Ground state of 8 logarithmic charges on the interval (0, 1) beside 2 fixed charges

8 classical unit charges move on the interval (0, 1), with the pair energy −ln|x − x′|. Each also has the energy U(x) = −(1/2) ln|x| − ln|x − 1|, from a charge 1/2 fixed at 0 and a charge 1 fixed at 1. Find the lowest energy E₀, and how close small clusters come to it from below.

Bounds are rounded outwards (lower ones down, upper ones up). Gaps come from the printed bounds.

With the order fixed, every term is convex, so the energy lies above its tangent plane and a stationary point is that sector's minimum. Following Stieltjes, let y = Π(x − x_i). The force on x_i from the other mobile charges is y″/(2y′), and must equal U′ = −(1/2)/x − 1/(x − 1). So (x² − x)y″ + (3x − 1)y′ vanishes at all 8 zeros of y, and is a multiple of y. The leading power fixes the factor as 80.

The operator acts as x ↦ 3x − 1, x² ↦ 8x² − 4x, x³ ↦ 15x³ − 9x², x⁴ ↦ 24x⁴ − 16x³, x⁵ ↦ 35x⁵ − 25x⁴, x⁶ ↦ 48x⁶ − 36x⁵, x⁷ ↦ 63x⁷ − 49x⁶, x⁸ ↦ 80x⁸ − 64x⁷. Matching powers from the top, each coefficient is the one before times −64/17, −49/32, −4/5, −25/56, −16/65, −1/8, −4/77, −1/80, so y is proportional to the shifted Jacobi polynomial 24310x⁸ − 91520x⁷ + 140140x⁶ − 112112x⁵ + 50050x⁴ − 12320x³ + 1540x² − 80x + 1, with zeros at 0.018, 0.091, 0.214, 0.372, 0.545, 0.713, 0.856, 0.955.

The energy needs only symmetric functions. The discriminant Π(x_i − x_j)² is 2¹¹·3¹⁴·5⁻⁷·7⁷·11⁻⁸·13⁻¹⁰·17⁻¹⁴, while |y(0)| = 2⁻¹·5⁻¹·11⁻¹·13⁻¹·17⁻¹ and |y(1)| = 2⁻¹·3²·5⁻¹·11⁻¹·13⁻¹·17⁻¹. So
E₀ = −4 ln 2 − 9 ln 3 + 5 ln 5 − 3.5 ln 7 + 5.5 ln 11 + 6.5 ln 13 + 8.5 ln 17,
which lies between 42.519312 and 42.519313.

Cluster bounds, for comparison. Averaging over all subsets of m charges, E is 56/(m(m − 1)) times the mean energy of a subset in the weaker field tU, with t = (m − 1)/7. The same equation gives a subset's minimum. The last column is the gap per pair, relative to the unit coupling.
m | t | polynomial | best positions | minimum | factor | lower bound | gap
2 | 1/7 | 85x² − 80x + 4 | 0.053, 0.888 | 0.71916 | 28 | 20.136 | 80%
3 | 2/7 | 255x³ − 360x² + 120x − 4 | 0.037, 0.457, 0.917 | 3.26343 | 28/3 | 30.458 | 43%
4 | 3/7 | 6919x⁴ − 13024x³ + 7548x² − 1360x + 34 | 0.03, 0.276, 0.644, 0.932 | 7.54223 | 14/3 | 35.197 | 26%
5 | 4/7 | 146217x⁵ − 344040x⁴ + 282000x³ − 94000x² + 11000x − 220 | 0.025, 0.19, 0.458, 0.74, 0.941 | 13.58787 | 14/5 | 38.046 | 16%
6 | 5/7 | 627640x⁶ − 1772160x⁵ + 1874400x⁴ − 915200x³ + 203775x² − 17160x + 286 | 0.022, 0.141, 0.341, 0.577, 0.795, 0.948 | 21.42287 | 28/15 | 39.989 | 9.0%
7 | 6/7 | … | 0.019, 0.111, 0.266, 0.458, 0.657, 0.831, 0.952 | 31.06289 | 4/3 | 41.417 | 3.9%